A ladder of bounds on the lowest ¹A′, ³A′ and ³A″ levels of LiH₂³⁺ (triangle with sides R and 3R/2 at 60°, R = 1.25 bohr)

Two electrons move in the continuum around fixed nuclei: Li is a distance R from H(1) and H(2) is 3R/2 from it, at an angle of 60°, where R = 1.25. In atomic units Ĥ = h₁ + h₂ + 1/r₁₂, with h = −∇²/2 − 3/r_Li − 1/r_H(1) − 1/r_H(2). Energies omit the nuclear repulsion, 3/1.25 + 3/1.6536 + 1/1.875 ≈ 4.748. The point group is Cs, with Li at (−0.32, 0.31, 0), H(1) at (−0.32, −0.94, 0) and H(2) at (1.30, 0, 0). In each of the sectors ¹A′ (totally symmetric), ³A′ and ³A″ (transforming like z), the levels are E₀ ≤ E₁ ≤ …, with each multiplet counted once. Enclose E₀.

Bounds are rounded outwards (lower ones and ρ down, upper ones up). Percentage gaps come from the printed numbers.

The simplest bound unites the centres. With the hydrogen-like g_A = −∇²/2 − 5/r_A, h = (3/5)g_Li + (1/5)g_H(1) + (1/5)g_H(2), so dropping the repulsion and filling each g's shells gives at least −25 for singlets (1s²) and −15.625 for triplets (1s 2s). The states of h below −0.58 are counted by the eigenvalues above 1 of its Birman–Schwinger kernel. Expanding that in 1950 Sturmians, with a bound on the rest, shows that eigenvalue number 31 is at most 0.958, so there are only 30: 20×a′ + 10×a″. Gaussian orbitals |i⟩ approximate those, and 11×a′ + 4×a″ more allow for correlation. Bounds on their residuals prove h ≥ Σ eᵢ|i⟩⟨i| − 0.58(1 − P), where P projects on all 45. These are the main ones used below, with their radius about the centre of charge, their mean inverse distance from each kind of centre (which shows where they sit) and their e:

orbital | √⟨r²⟩ | ⟨1/r_Li⟩ | ⟨1/r_H(1)⟩ | ⟨1/r_H(2)⟩ | e
1a′ | 0.710 | 2.98 | 0.83 | 0.62 | −5.926
2a′ | 1.31 | 0.95 | 1.18 | 0.84 | −2.891
3a′ | 1.44 | 0.81 | 0.87 | 0.95 | −2.600
1a″ | 1.52 | 0.86 | 0.66 | 0.55 | −2.252
4a′ | 2.0 | 0.85 | 0.52 | 0.43 | −2.002
5a′ | 2.1 | 0.64 | 0.57 | 0.75 | −1.549
2a″ | 2.4 | 0.51 | 0.45 | 0.52 | −1.320
3a″ | 2.5 | 0.49 | 0.51 | 0.42 | −1.286
4a″ | 3.3 | 0.43 | 0.37 | 0.33 | −1.120

¹A′ has 31·32/2 (a′⊗a′) + 14·15/2 (a″⊗a″) = 601 configurations. ³A′ has 31·30/2 (a′⊗a′) + 14·13/2 (a″⊗a″) = 556 configurations. ³A″ has 31·14 (a′⊗a″) = 434 configurations. Without repulsion a configuration has its bare energy, the sum of its e. A state with an electron outside P is only known to lie above −5.926 − 0.58 = −6.506, a ceiling on every bound from these orbitals. Bazley's projection restores part of the repulsion: by Cauchy–Schwarz, 1/r₁₂ is at least the operator that is (Q r₁₂ Q)⁻¹ on a set Q of configurations and 0 elsewhere, so that replacement lowers every level.

Alone in Q, a configuration is lifted by 1/⟨r₁₂⟩, which is less than its true ⟨1/r₁₂⟩, while the others stay at their bare energies. The lowest few are:

sector | configuration | bare | ⟨r₁₂⟩ | bare + 1/⟨r₁₂⟩ | ⟨1/r₁₂⟩
¹A′ | (1a′)² | −5.926 − 5.926 = −11.852 | 0.7345 | −10.49 | 1.86
¹A′ | 1a′ 2a′ | −5.926 − 2.891 = −8.817 | 1.437 | −8.12 | 0.952
¹A′ | 1a′ 3a′ | −5.926 − 2.600 = −8.526 | 1.484 | −7.85 | 0.858
¹A′ | 1a′ 4a′ | −5.926 − 2.002 = −7.928 | 1.699 | −7.34 | 0.821
³A′ | 1a′ 2a′ | −5.926 − 2.891 = −8.817 | 1.554 | −8.17 | 0.746
³A′ | 1a′ 3a′ | −5.926 − 2.600 = −8.526 | 1.589 | −7.90 | 0.737
³A′ | 1a′ 4a′ | −5.926 − 2.002 = −7.928 | 1.758 | −7.36 | 0.676
³A′ | 1a′ 5a′ | −5.926 − 1.549 = −7.475 | 2.051 | −6.99 | 0.592
³A″ | 1a′ 1a″ | −5.926 − 2.252 = −8.178 | 1.558 | −7.54 | 0.763
³A″ | 1a′ 2a″ | −5.926 − 1.320 = −7.246 | 2.431 | −6.83 | 0.490
³A″ | 1a′ 3a″ | −5.926 − 1.286 = −7.212 | 2.411 | −6.80 | 0.484
³A″ | 1a′ 4a″ | −5.926 − 1.120 = −7.046 | 3.092 | −6.72 | 0.407

With Q made of all configurations of the lowest orbitals (26 s in all), each sector's first two levels are bounded as follows:

orbitals | size of Q in ¹A′ | E₀ ≥ | E₁ ≥ | size of Q in ³A′ | E₀ ≥ | E₁ ≥ | size of Q in ³A″ | E₀ ≥ | E₁ ≥
1 | 1 | −10.491 | −8.817 | 0 | −8.817 | −8.526 | 0 | −8.178 | −7.246
2 | 3 | −10.461 | −8.526 | 1 | −8.526 | −8.174 | 0 | −8.178 | −7.246
3 | 6 | −10.459 | −8.089 | 3 | −8.175 | −7.928 | 0 | −8.178 | −7.246
4 | 7 | −10.456 | −8.088 | 3 | −8.175 | −7.928 | 3 | −7.535 | −7.246
6 | 16 | −10.430 | −8.082 | 10 | −8.167 | −7.882 | 5 | −7.531 | −7.246
9 | 31 | −10.425 | −8.065 | 22 | −8.156 | −7.880 | 14 | −7.526 | −7.212
13 | 55 | −10.420 | −8.057 | 42 | −8.152 | −7.867 | 36 | −7.511 | −6.826
30 | 265 | −10.406 | −8.048 | 235 | −8.145 | −7.861 | 200 | −7.505 | −6.816
37 | 403 | −10.374 | −8.024 | 366 | −8.133 | −7.850 | 300 | −7.493 | −6.806
45 | 601 | −10.253 | −7.982 | 556 | −8.114 | −7.831 | 434 | −7.474 | −6.802

For a normalized ψ of K symmetrized correlated Gaussians, λ = ⟨Ĥ⟩ is an upper bound and r = (Ĥ − λ)ψ is the residual. If λ < ρ ≤ E₁, then (Ĥ − E₀)(Ĥ − ρ) ≥ 0, which gives Temple's E₀ ≥ λ − ‖r‖²/(ρ − λ). Even with half its kinetic energy, h is certified to stay above −11. So with T the electrons' kinetic energy and any s > 0, Ĥ + c ≥ (T + s)/2 for c = 22 + s/2. Dividing the product by Ĥ + c discounts the residual's short wavelengths, and gives the weighted bound E₀ ≥ λ − μ(ρ + c)/(ρ − λ) for a certified μ ≥ 2⟨r|(T + s)⁻¹|r⟩. Both norms are rounded up far enough to cover the rounding of λ.

¹A′ has ρ = −7.982, s = 5 and c = 24.5:

K | λ | ‖r‖² | μ | Temple's bound | weighted bound | seconds
4 | −10.082 | 22.9 | 0.120 | −21.0 | −11.026 | 0.1
8 | −10.126 | 13.2 | 0.0306 | −16.29 | −10.362 | 0.3
16 | −10.1386 | 6.35 | 0.00708 | −13.09 | −10.1929 | 0.7
32 | −10.14140 | 3.40 | 0.00108 | −11.72 | −10.14967 | 1.4
64 | −10.141817 | 1.20 | 0.000121 | −10.698 | −10.142743 | 3.6
128 | −10.1418608 | 0.499 | 1.19×10⁻⁵ | −10.373 | −10.1419519 | 11
256 | −10.1418648 | 0.306 | 1.65×10⁻⁶ | −10.284 | −10.1418775 | 48

In the last row ρ − λ = 2.1598648, so the weighted bound subtracts 1.65×10⁻⁶·16.518/2.1598648 ≤ 0.0000127.

³A′ has ρ = −7.831, s = 5 and c = 24.5:

K | λ | ‖r‖² | μ | Temple's bound | weighted bound | seconds
4 | −7.925 | 18.0 | 0.141 | −199.5 | −32.929 | 0.2
8 | −8.039 | 14.3 | 0.0997 | −76.8 | −16.029 | 0.4
16 | −8.087 | 10.4 | 0.0282 | −48.8 | −9.924 | 0.8
32 | −8.099 | 4.00 | 0.00546 | −23.1 | −8.439 | 1.8
64 | −8.1020 | 1.78 | 0.000758 | −14.68 | −8.1487 | 5.0
128 | −8.10236 | 0.870 | 0.000101 | −11.31 | −8.10857 | 14
256 | −8.10240 | 0.364 | 1.64×10⁻⁵ | −9.45 | −8.10341 | 51

In the last row ρ − λ = 0.27140, so the weighted bound subtracts 1.64×10⁻⁵·16.669/0.27140 ≤ 0.00101.

³A″ has ρ = −6.802, s = 5 and c = 24.5:

K | λ | ‖r‖² | μ | Temple's bound | weighted bound | seconds
4 | −7.410 | 16.1 | 0.0905 | −33.9 | −10.045 | 0.3
8 | −7.446 | 7.32 | 0.0216 | −18.9 | −8.040 | 0.7
16 | −7.459 | 5.37 | 0.00636 | −15.64 | −7.631 | 1.4
32 | −7.4624 | 2.50 | 0.00124 | −11.25 | −7.4957 | 3.4
64 | −7.46291 | 1.49 | 0.000276 | −9.72 | −7.47031 | 7.9
128 | −7.46300 | 0.438 | 5.22×10⁻⁵ | −8.126 | −7.46440 | 25
256 | −7.463025 | 0.361 | 1.45×10⁻⁵ | −8.010 | −7.463414 | 89

In the last row ρ − λ = 0.661025, so the weighted bound subtracts 1.45×10⁻⁵·17.698/0.661025 ≤ 0.000389.

Here are the lower bounds together. In brackets is each one's gap to the best upper bound, relative to the ionization energy (the ion's ground energy, from a separate trial function, less this level's upper bound: −5.923 + 10.141 = 4.218 for ¹A′, −5.923 + 8.102 = 2.179 for ³A′, −5.923 + 7.463 = 1.540 for ³A″).

method | ¹A′ | ³A′ | ³A″
united centres | −25 (352%) | −15.625 (345%) | −15.625 (530%)
bare | −11.852 (41%) | −8.817 (33%) | −8.178 (46%)
Bazley, one configuration | −10.491 (8.3%) | −8.526 (19%) | −7.537 (4.8%)
Bazley, 45 orbitals | −10.253 (2.6%) | −8.114 (0.53%) | −7.474 (0.71%)
Temple | −10.284 (3.4%) | −9.45 (62%) | −8.010 (36%)
weighted | −10.1418775 (0.00030%) | −8.10341 (0.046%) | −7.463414 (0.025%)
E₀ ∈ | [−10.1418775, −10.1418648] | [−8.10341, −8.10240] | [−7.463414, −7.463025]

³A′ − ¹A′ is in [2.0384548, 2.0394775], and the first row whose bound on ³A′ proves that order is "bare". ³A″ − ¹A′ is in [2.6784508, 2.6788525], and the first row whose bound on ³A″ proves that order is "bare". Adding at least 4.747 for the centres puts ¹A′ above −5.395, at least 1.827 above separated ground-state Li⁺ + H⁺ + H⁺ (at most −(3 − 5/16)² ≤ −7.222, by a screened 1s² trial function). Adding at least 4.747 for the centres puts ³A′ above −3.357, at least 1.643 above separated ground-state Li²⁺ + H + H⁺ (−9/2 − 1/2 = −5). The lowest triplet is ³A′, as the same methods give ³A″ ≥ −7.463414. The last trial functions have these means, which are not bounds (Σ runs over the electrons, and equivalent centres are averaged):

state | kinetic energy | r₁₂ | 1/r₁₂ | Σ1/r_Li | Σ1/r_H(1) | Σ1/r_H(2)
¹A′ | 7.211 | 0.871 | 1.550 | 5.320 | 1.695 | 1.246
³A′ | 6.035 | 1.71 | 0.673 | 3.808 | 1.858 | 1.530
³A″ | 5.467 | 1.81 | 0.657 | 3.666 | 1.441 | 1.148